Bounds without integrals for a hindered plane rotor

(a) A plane rotor has H = −d²/dθ² + V with V = −cos 2θ − (1/4) cos 4θ, on 2π-periodic functions and in units of its rotational constant. E₀ is its lowest energy. Enclose E₀ between the extremes of local energies.
(b) As in (a), with V = −cos 2θ − cos 4θ.
(c) As in (a), with V = −cos 2θ − 2 cos 4θ.

Bounds are rounded outwards (lower ones down, upper ones up). Gaps and percentages come from the rounded numbers as printed.

(a) The ground state has no node, so work among states even in θ. With c = cos θ ∈ [−1, 1], V = 3/4 − 2c⁴.

The positive function φ = exp(−∫W dθ) has the local energy U = Hφ/φ = V + W′ − W². Barta's inequality gives E₀ ≥ inf U. If φ has finite energy, its energy is an average of U, so E₀ ≤ sup U too.

With W = ac sin θ, U = (a² − 2)c⁴ + (2a − a²)c² + 3/4 − a, and inf U is largest near a = 1.00. For W = c sin θ,
  W′ = 2c² − 1 and W² = c² − c⁴
  U = −c⁴ + c² − 1/4
  U + 1/4 = c² − c⁴ = c²(1 − c²) ≥ 0
so E₀ ≥ −1/4 = −0.25.

The same form can make sup U small instead. For W = (6c/5) sin θ,
  W′ = 12c²/5 − 6/5 and W² = 36c²/25 − 36c⁴/25
  U = −14c⁴/25 + 24c²/25 − 9/20
  −27/700 − U = 14c⁴/25 − 24c²/25 + 72/175 = (14/25)(c² − 6/7)² ≥ 0
so E₀ ≤ −27/700 < −0.038. Here φ is smooth and bounded.

So −0.250 ≤ E₀ ≤ −0.038, a gap of 19% of the zero-point energy (1.12). Numerically (uncertified) E₀ ≈ −0.1293. On the same scale the lower bound misses it by 11%, and the upper by 8.2%.

(b) With c = cos θ ∈ [−1, 1], V = 6c² − 8c⁴.

With W = ac³ sin θ, U = a²c⁸ − a²c⁶ + (4a − 8)c⁴ + (6 − 3a)c², and inf U is largest near a = 1.77. For W = (5c³/3) sin θ,
  W′ = 20c⁴/3 − 5c² and W² = 25c⁶/9 − 25c⁸/9
  U = 25c⁸/9 − 25c⁶/9 − 4c⁴/3 + c²
  U + 2/5 = 25c⁸/9 − 25c⁶/9 − 4c⁴/3 + c² + 2/5 = (c² − 9/10)²(25c⁴/9 + 20c²/9 + 5/12) + (1/16 − c²/20) ≥ 0
so E₀ ≥ −2/5 = −0.4.

The same form can make sup U small instead. For W = 2c³ sin θ,
  W′ = 8c⁴ − 6c² and W² = 4c⁶ − 4c⁸
  U = 4c⁸ − 4c⁶
  −U = 4c⁶(1 − c²) ≥ 0
so E₀ ≤ 0. Here φ is smooth and bounded.

With W = (bc³ + ac) sin θ, U = b²c⁸ + (2ab − b²)c⁶ + (a² − 2ab + 4b − 8)c⁴ + (−a² + 2a − 3b + 6)c² − a, and inf U is largest near a = 0.282 and b = 1.55. For W = (3c³/2 + c/4) sin θ,
  W′ = 6c⁴ − 4c² − 1/4 and W² = −9c⁸/4 + 3c⁶/2 + 11c⁴/16 + c²/16
  U = 9c⁸/4 − 3c⁶/2 − 43c⁴/16 + 31c²/16 − 1/4
  U + 151/500 = (c² − 9/10)²(9c⁴/4 + 51c²/20 + 1/25) + (1/25)(c² − 7/10)² ≥ 0
so E₀ ≥ −151/500 = −0.302.

The same form can make sup U small instead. For W = (3c³/2 + 5c/12) sin θ,
  W′ = 6c⁴ − 11c²/3 − 5/12 and W² = −9c⁸/4 + c⁶ + 155c⁴/144 + 25c²/144
  U = 9c⁸/4 − c⁶ − 443c⁴/144 + 311c²/144 − 5/12
  −1/30 − U = (c² − 1/3)²[(1 − c²)(9c²/4 + 11/4) + 5/128] + (235/1152)(c² − 3/5)² ≥ 0
so E₀ ≤ −1/30 < −0.033. Here φ is smooth and bounded.

So −0.302 ≤ E₀ ≤ −0.033, a gap of 15% of the zero-point energy (1.82). Numerically (uncertified) E₀ ≈ −0.1765. On the same scale the lower bounds −0.400 and −0.302 miss it by 12% and 6.9%, and the upper bounds 0.000 and −0.033 by 9.7% and 7.9%.

(c) With c = cos θ ∈ [−1, 1], V = −16c⁴ + 14c² − 1.

With W = ac³ sin θ, U = a²c⁸ − a²c⁶ + (4a − 16)c⁴ + (14 − 3a)c² − 1, and inf U is largest near a = 2.00. For W = 3c³ sin θ,
  W′ = 12c⁴ − 9c² and W² = 9c⁶ − 9c⁸
  U = 9c⁸ − 9c⁶ − 4c⁴ + 5c² − 1
  U + 1 = 9c⁸ − 9c⁶ − 4c⁴ + 5c² = c²(c² − 3/4)²(9c² + 9/2) + c²(79/32 − 37c²/16) ≥ 0
so E₀ ≥ −1.

The same form can make sup U small instead. For W = 3c³ sin θ,
  W′ = 12c⁴ − 9c² and W² = 9c⁶ − 9c⁸
  U = 9c⁸ − 9c⁶ − 4c⁴ + 5c² − 1
  1/16 − U = −9c⁸ + 9c⁶ + 4c⁴ − 5c² + 17/16 = (c² − 3/8)²[(1 − c²)(9c² + 27/4) + 9/64] + (1/16)(c² − 19/16)² + 11/2048 ≥ 0
so E₀ ≤ 1/16 < 0.07. Here φ is smooth and bounded.

With W = (bc³ + ac) sin θ, U = b²c⁸ + (2ab − b²)c⁶ + (a² − 2ab + 4b − 16)c⁴ + (−a² + 2a − 3b + 14)c² − a − 1, and inf U is largest near a = −0.457 and b = 3.14. For W = (27c³/8 − c/2) sin θ,
  W′ = 27c⁴/2 − 89c²/8 + 1/2 and W² = −729c⁸/64 + 945c⁶/64 − 29c⁴/8 + c²/4
  U = 729c⁸/64 − 945c⁶/64 + 9c⁴/8 + 21c²/8 − 1/2
  U + 3/5 = c²(c² − 5/6)²(729c²/64 + 135/32) + (63/256)(c² − 13/21)² + 51/8960 ≥ 0
so E₀ ≥ −3/5 = −0.6.

The same form can make sup U small instead. For W = (4c³ − c) sin θ,
  W′ = 16c⁴ − 14c² + 1 and W² = −16c⁸ + 24c⁶ − 9c⁴ + c²
  U = 16c⁸ − 24c⁶ + 9c⁴ − c²
  −U = 16c²(1 − c²)(c² − 1/4)² ≥ 0
so E₀ ≤ 0. Here φ is smooth and bounded.

So −0.60 ≤ E₀ ≤ 0.00, a gap of 22% of the zero-point energy (2.70). Numerically (uncertified) E₀ ≈ −0.297. On the same scale the lower bounds −1.00 and −0.60 miss it by 26% and 11%, and the upper bounds 0.07 and 0.00 by 14% and 11%.